Band bottom of a body-centred tetragonal array of quantum dots with space group I4₁cd

A particle in the infinite continuum has H = −∇²/(4π²) + V. The cell is spanned by perpendicular vectors of lengths 1, 1 and 1.25, with the extra translation (1/2, 1/2, 1/2). With centres in fractional coordinates, V = −2.5 in cubes of side 0.26 (parallel to the axes) centred at (1/8, 0.3, 0.45), (1/8, 0.7, 0.95), (0.2, 1/8, 0.2), (0.2, 7/8, 0.7), (0.3, 3/8, 0.7), (0.3, 5/8, 0.2), (3/8, 0.2, 0.95) and (3/8, 0.8, 0.45); and V = 0 elsewhere. Bound its least energy E₀.

Bounds are rounded outwards (lower ones down, upper ones up), and each term in a sum's upper bound is rounded up. Percentage widths come from the printed numbers.

The cubes fill f = 16×0.26³/1.25 ≈ 0.22497 of the cell. So ⟨V⟩ ≈ −0.56243, its variance is σ² ≈ 1.090, and −2.5 ≤ E₀ ≤ −0.562. Wave vectors are listed in the reciprocal basis, so exp(2πi G·r) is periodic for integers G = (h, j, l) with h + j + l even, and |G|² = h² + j² + 0.64l². The ground state is periodic, and every wave but the constant has kinetic energy t = |G|² ≥ 1.64. Temple's bound fails, since 1.64 − 2.5 doesn't exceed ⟨V⟩. Capping all those t at 1.64 lowers H to 1.64 + V minus 1.64 times the projector on the constant. So E is a lower bound if 1.64 + V − E is positive, with harmonic mean at least 1.64. At E = −1.483 that mean is 1/(0.22497/0.623 + 0.77503/3.123) ≈ 1.6413.

The Fourier coefficients are V(G) = V f F S, where F is the product of sin x/x at x = π × side × each Cartesian component of G, and S is the mean of exp(−2πi G·r) over the centres. Let w sum |V(G)|² over a set of equivalent G, so that by Parseval the w total σ². Among the first shells, it vanishes for (1, 0, 1), (1, 1, 0), (0, 0, 2) and (1, 0, 3). Off the constant, H ≥ t − 2.5, so by the Schur complement any E below −0.86 with Σ w/(t − 2.5 − E) ≤ ⟨V⟩ − E is a lower bound. Try E = −0.861, with F and w calculated from unrounded values:

G | count | t | F | S | w | w/(t − 1.639) ≤
(2, 0, 0) | 4 | 4 | 0.611 | −0.405 | 0.077274 | 0.0328
(1, 1, 2) | 8 | 4.56 | 0.588 | −0.177 − 0.128i | 0.04182 | 0.0144
(2, 1, 1) | 16 | 5.64 | 0.507 | 0.388 + 0.345i | 0.35071 | 0.0877
(2, 0, 2) | 8 | 6.56 | 0.451 | 0.327 + 0.238i | 0.084329 | 0.0172

The remaining 0.536, or 49% of σ², has t ≥ 8 and adds at most 0.0843. The total, 0.2364, is under ⟨V⟩ − E ≥ 0.2985, so E₀ ≥ −0.861, which beats −1.483.

Now keep all waves below t = Λ, and write [g] for a function's matrix in them. Schur's bound subtracts ([V²] − [V]²)/(Λ − 2.5 − E) from [V]. Capping the kinetic energy at Λ replaces [V] by [1/(Λ + V − E)]⁻¹ − Λ + E, since a positive g is at least [1/g]⁻¹. Either way, E is a lower bound if t plus that matrix has no eigenvalue below E.

waves | Λ | Ritz (upper) | Schur | capped | width/(⟨V⟩ − E₀) | time
1 | 1.64 | −0.56 | −1.77 | −1.49 | 649% | 5 ms
15 | 4 | −0.56 | −1.00 | −0.93 | 258% | 7 ms
59 | 8 | −0.677 | −0.792 | −0.771 | 66% | 17 ms
161 | 16 | −0.700 | −0.732 | −0.730 | 21% | 94 ms
395 | 29 | −0.701 | −0.717 | −0.717 | 11% | 0.8 s
1001 | 52.8 | −0.7058 | −0.7110 | −0.7109 | 3.6% | 9.3 s

So −0.7109 ≤ E₀ ≤ −0.7058. The table's percentages take ⟨V⟩ − E₀ as 0.14337. From 161 waves on, the width falls about as Λ^−1.5. The Ritz state has kinetic energy 0.16, and 35% of its weight in the cubes, which fill 22%.

Second-order perturbation theory has Σw/t ≈ 0.01932 + 0.00917 + 0.06218 + 0.01286, plus at most 0.0670. Its energy, in [−0.733, −0.665], isn't placed on either side of E₀ by these bounds.

At other strengths:

V scaled by | ⟨V⟩ | capped, one wave | E₀ from 395 waves
−1 | 0.562 | 0.236 | [0.4518, 0.4610]
0.25 | −0.141 | −0.192 | [−0.1492, −0.1483]
1 | −0.562 | −1.483 | [−0.717, −0.701]
4 | −2.250 | −8.781 | [−5.15, −4.90]